Frenkel–Kontorova chain in the potential 0.3(1 − cos x) + 0.2(1 − cos 3x)

An infinite classical chain has atoms at real positions xᵢ, measured as phases of the substrate (radians in H), and H = Σ [W(xᵢ₊₁ − xᵢ) + V(xᵢ)], with W(d) = (d − a)²/2 and V(x) = 0.3(1 − cos x) + 0.2(1 − cos 3x). Bound the least energy per site, E₀, over all configurations and mean spacings, for a = 40°, 55°, 100°, 115°, 150° and 160°.

Bounds are rounded outwards (lower ones down, upper ones up). Gaps come from the printed bounds.

Give the link from x to y the energy W(y − x) + (V(x) + V(y))/2 + u(y) − u(x). For any bounded u the last two terms telescope, so the cheapest link bounds E₀ from below. The symmetry (x, y) → (−y, −x) allows an odd u, so take u = Σ bₘ sin mx, with m = 1 to n. A linear program chooses the bₘ, and interval arithmetic on a refined grid, with a bound on the curvature between its points, proves each minimum. By periodicity only |y − x − a| ≤ π matters.

For a = 40°, the trial state, from a search of periodic ones, has every x = 0°. It gives E₀ ≤ 0.24370, while states with mean steps of 51.4° and 60° lie 84% and 107% higher (such comparisons use unrounded energies, and omit rivals with periods over 7 sites, which can lie closer or slightly lower). With u = 0 a cheapest link runs from about −13° to 13°, and changes sin x by 0.45, which a chain cannot do on average. Percentages are relative to the upper bound.

n | bₘ | lower bound | gap
0 | – | 0.0819 | 66%
1 | 0.5 | 0.2300 | 5.6%
2 | 0.5765, 0.0578 | 0.24368 | 0.0082%

For a = 55°, the trial state takes x = −5.4°, 5.4°, 27.2°, 90.8°, 137.4°, 222.6°, 269.2°, 332.8° and repeats 360° further on, a mean step of 45°. It gives E₀ ≤ 0.42886, while states with mean steps of 51.4° and 60° lie 0.27% and 4.1% higher. With u = 0 a cheapest link runs from about −19° to 19°, and changes sin x by 0.65.

n | bₘ | lower bound | gap
0 | – | 0.151 | 65%
1 | 0.3 | 0.315 | 27%
2 | 0.35, 0.06 | 0.3796 | 11%
3 | 0.327, 0.063, 0.018 | 0.3915 | 8.7%
5 | not listed | 0.42401 | 1.1%
8 | not listed | 0.42858 | 0.065%

For a = 100°, the trial state takes x = 0°, 116.8°, 243.2° and repeats 360° further on, a mean step of 120°. It gives E₀ ≤ 0.35609, while states with mean steps of 102.9° and 90° lie 10% and 19% higher. With u = 0 a cheapest link runs from about 3° to 106°, and changes sin x by 0.91. A step is skipped if the linear program's unrounded optimum gains under 0.1% on the step before.

n | bₘ | lower bound | gap
0 | – | 0.219 | 38%
1 | 0.11 | 0.3111 | 13%
2 | – | gains under 0.1% | –
3 | 0.0907, 0.0046, −0.1040 | 0.35483 | 0.35%
5 | not listed | 0.35607 | 0.0056%

For a = 115°, the trial state takes x = 0°, 116.8°, 243.2° and repeats 360° further on, a mean step of 120°. It gives E₀ ≤ 0.29897, while states with mean steps of 102.9° and 90° lie 38% and 68% higher. With u = 0 a cheapest link runs from about −112° to 1°, and changes sin x by 0.94.

n | bₘ | lower bound | gap
0 | – | 0.2155 | 28%
1 | 0.0897 | 0.29580 | 1.1%
2 | – | gains under 0.1% | –
3 | 0.077, −0.007, −0.030 | 0.29888 | 0.030%

For a = 150°, the trial state takes x = 0°, 116.8°, 243.2° and repeats 360° further on, a mean step of 120°. It gives E₀ ≤ 0.43224, while states with mean steps of 144° and 154.3° lie 1.1% and 4.1% higher. With u = 0 a cheapest link runs from about −126° to 12°, and changes sin x by 1.0.

n | bₘ | lower bound | gap
0 | – | 0.287 | 34%
1 | 0.05 | 0.3365 | 22%
2 | 0.0415, −0.0155 | 0.3378 | 22%
3 | 0.043, −0.033, 0.090 | 0.4070 | 5.8%
5 | not listed | 0.4148 | 4.0%
8 | not listed | 0.43083 | 0.33%

For a = 160°, the trial state takes x = 32.1°, 217.2°, 360°, 502.8°, 687.9°, 829.8°, 970.2° and repeats 1080° further on, a mean step of 154.3°. It gives E₀ ≤ 0.45223, while states with mean steps of 144° and 180° lie 4.1% and 9.4% higher. With u = 0 a cheapest link runs from about −130° to 16°, and changes sin x by 1.0.

n | bₘ | lower bound | gap
0 | – | 0.328 | 27%
1 | 0.04 | 0.3685 | 19%
2 | 0.0307, −0.0200 | 0.3695 | 18%
3 | 0.026, −0.042, 0.051 | 0.4291 | 5.1%
5 | not listed | 0.4378 | 3.2%
8 | not listed | 0.45156 | 0.15%

The lower bounds took 7 s.